Lehmann's bounds on two ¹Σ⁺ levels of BLiH⁷⁺ (line with spacings R and 2R, R = 0.8 bohr)

Two electrons move in the continuum around fixed nuclei: B, Li and H lie on a line in that order, with spacings R and 2R, where R = 0.8. In atomic units Ĥ = h₁ + h₂ + 1/r₁₂, with h = −∇²/2 − 5/r_B − 3/r_Li − 1/r_H. Energies omit the nuclear repulsion, 15/0.8 + 3/1.6 + 5/2.4 ≈ 22.708. The point group is C∞v, of whose rotations about the z axis only multiples of 45° are used to sort the states. In the sector ¹Σ⁺ (totally symmetric), the levels are E₀ ≤ E₁ ≤ …, with each multiplet counted once. Enclose the lowest few together.

Energy bounds are rounded outwards (lower ones and ρ down, upper ones up), and certified gaps are rounded up. The height above E₀ and its percentage come from the printed bounds.

The states of h below −1.99 are counted by the eigenvalues above 1 of its Birman–Schwinger kernel. Expanding that in 1950 Sturmians, with a bound on the rest, shows that eigenvalue number 30 is at most 0.981, so there are only 29: 9×σ + 6×π + 3×δ + φ. Gaussian orbitals |i⟩ approximate those, and 3×σ + 2×π more allow for correlation. Bounds on their residuals prove h ≥ Σ eᵢ|i⟩⟨i| − 1.99(1 − P), where P projects on all 36. These are the main ones used below, with their radius about the centre of charge, their mean inverse distance from each kind of centre (which shows where they sit) and their e:

orbital | √⟨r²⟩ | ⟨1/r_B⟩ | ⟨1/r_Li⟩ | ⟨1/r_H⟩ | e
1σ | 0.602 | 4.87 | 1.37 | 0.43 | −16.803
2σ | 0.563 | 1.61 | 3.25 | 0.59 | −10.538
3σ | 1.31 | 1.33 | 0.85 | 0.41 | −5.706
4σ | 1.3 | 1.00 | 1.10 | 0.94 | −4.929
5σ | 1.5 | 0.94 | 1.15 | 0.52 | −4.446
6σ | 2.0 | 0.67 | 0.75 | 1.17 | −3.231

Without repulsion a configuration has its bare energy, the sum of its e. A state with an electron outside P is only known to lie above −16.803 − 1.99 = −18.793, a ceiling on every bound from these orbitals. Bazley's projection restores part of the repulsion: by Cauchy–Schwarz, 1/r₁₂ is at least the operator that is (Q r₁₂ Q)⁻¹ on a set Q of configurations and 0 elsewhere, so that replacement lowers every level.

Alone in Q, a configuration is lifted by 1/⟨r₁₂⟩, which is less than its true ⟨1/r₁₂⟩, while the others stay at their bare energies. The lowest few are:

sector | configuration | bare | ⟨r₁₂⟩ | bare + 1/⟨r₁₂⟩ | ⟨1/r₁₂⟩
¹Σ⁺ | (1σ)² | −16.803 − 16.803 = −33.606 | 0.4537 | −31.40 | 3.03
¹Σ⁺ | 1σ 2σ | −16.803 − 10.538 = −27.341 | 0.8026 | −26.10 | 1.68
¹Σ⁺ | 1σ 3σ | −16.803 − 5.706 = −22.509 | 1.093 | −21.59 | 1.28
¹Σ⁺ | 1σ 4σ | −16.803 − 4.929 = −21.732 | 1.505 | −21.07 | 0.977
¹Σ⁺ | 1σ 5σ | −16.803 − 4.446 = −21.249 | 1.380 | −20.52 | 0.946
¹Σ⁺ | (2σ)² | −10.538 − 10.538 = −21.076 | 0.6797 | −19.60 | 2.05
¹Σ⁺ | 1σ 6σ | −16.803 − 3.231 = −20.034 | 2.208 | −19.58 | 0.673

That projection supplies a ρ ≤ Eₙ. Take the lowest n Ritz functions ψ of K correlated Gaussians, with upper bounds λ and residuals r = (Ĥ − λ)ψ. If their matrix of (Ĥ − x)(Ĥ − ρ) has k negative eigenvalues, then at least k levels lie between x and ρ, so Eₙ₋ₖ > x. That is Lehmann's bound. Even with half its kinetic energy, h is certified to stay above −32. So with T the electrons' kinetic energy and any s > 0, Ĥ + c ≥ (T + s)/2 for c = 64 + s/2. Dividing the product by Ĥ + c gives a weighted bound, in which (ρ + c)μ takes the place of ‖r‖² when x is near λ, for a certified μ ≥ 2⟨r|(T + s)⁻¹|r⟩. For comparison, "one by one" estimates the gap from applying that to single functions from the top down, each taking as its ρ the better of the result for the level above and Bazley's bound on it.

¹Σ⁺ has 12·13/2 (σ⊗σ) + 8·9/2 (π⊗π) + 3·4/2 (δ⊗δ) + 1·2/2 (φ⊗φ) = 121 configurations. With Q made from the lowest orbitals:

orbitals | size of Q | E₀ ≥ | E₁ ≥ | E₂ ≥
1 | 1 | −31.403 | −27.341 | −22.509
2 | 3 | −31.334 | −26.014 | −22.509
4 | 4 | −31.325 | −26.012 | −22.509
5 | 7 | −31.285 | −26.004 | −21.732
7 | 16 | −31.264 | −25.963 | −21.546
13 | 22 | −31.259 | −25.961 | −21.544
18 | 47 | −31.237 | −25.934 | −21.507
29 | 73 | −31.234 | −25.932 | −21.505
31 | 94 | −31.114 | −25.833 | −21.449
36 | 121 | −31.004 | −25.802 | −21.413

Take n = 2, ρ = −21.413, s = 20 and c = 74. In brackets is each Ritz value's gap to its weighted lower bound, with both rounded outwards:

K | λ₀ | λ₁ | seconds
8 | −30.568 (1.912) | −25.441 (4.742) | 0.4
16 | −30.713 (0.435) | −25.632 (1.251) | 0.8
32 | −30.742 (0.058) | −25.679 (0.319) | 1.7
64 | −30.7459 (0.0089) | −25.690 (0.030) | 5.2
128 | −30.74650 (0.00075) | −25.6918 (0.0028) | 15
256 | −30.746550 (0.000081) | −25.69193 (0.00031) | 48

At K = 256, the certified gaps compare with the estimates from the matrix's diagonal alone:

level | ‖r‖²/(ρ − λ) | unweighted gap | μ(ρ + c)/(ρ − λ) | weighted gap | one by one
E₀ | 3.80/9.333550 ≈ 0.41 | 0.42 | 1.42×10⁻⁵·52.587/9.333550 ≈ 8.0×10⁻⁵ | 0.000081 | 0.00014
E₁ | 3.06/4.27893 ≈ 0.72 | 0.72 | 2.42×10⁻⁵·52.587/4.27893 ≈ 0.00030 | 0.00031 | 0.00030

level | leading configurations (uncertified) | best enclosure | height above E₀
E₀ | (1σ)² 98% | [−30.746631, −30.746550] | —
E₁ | 1σ 2σ 97% | [−25.69224, −25.69193] | [5.054310, 5.054701] (±0.0039%)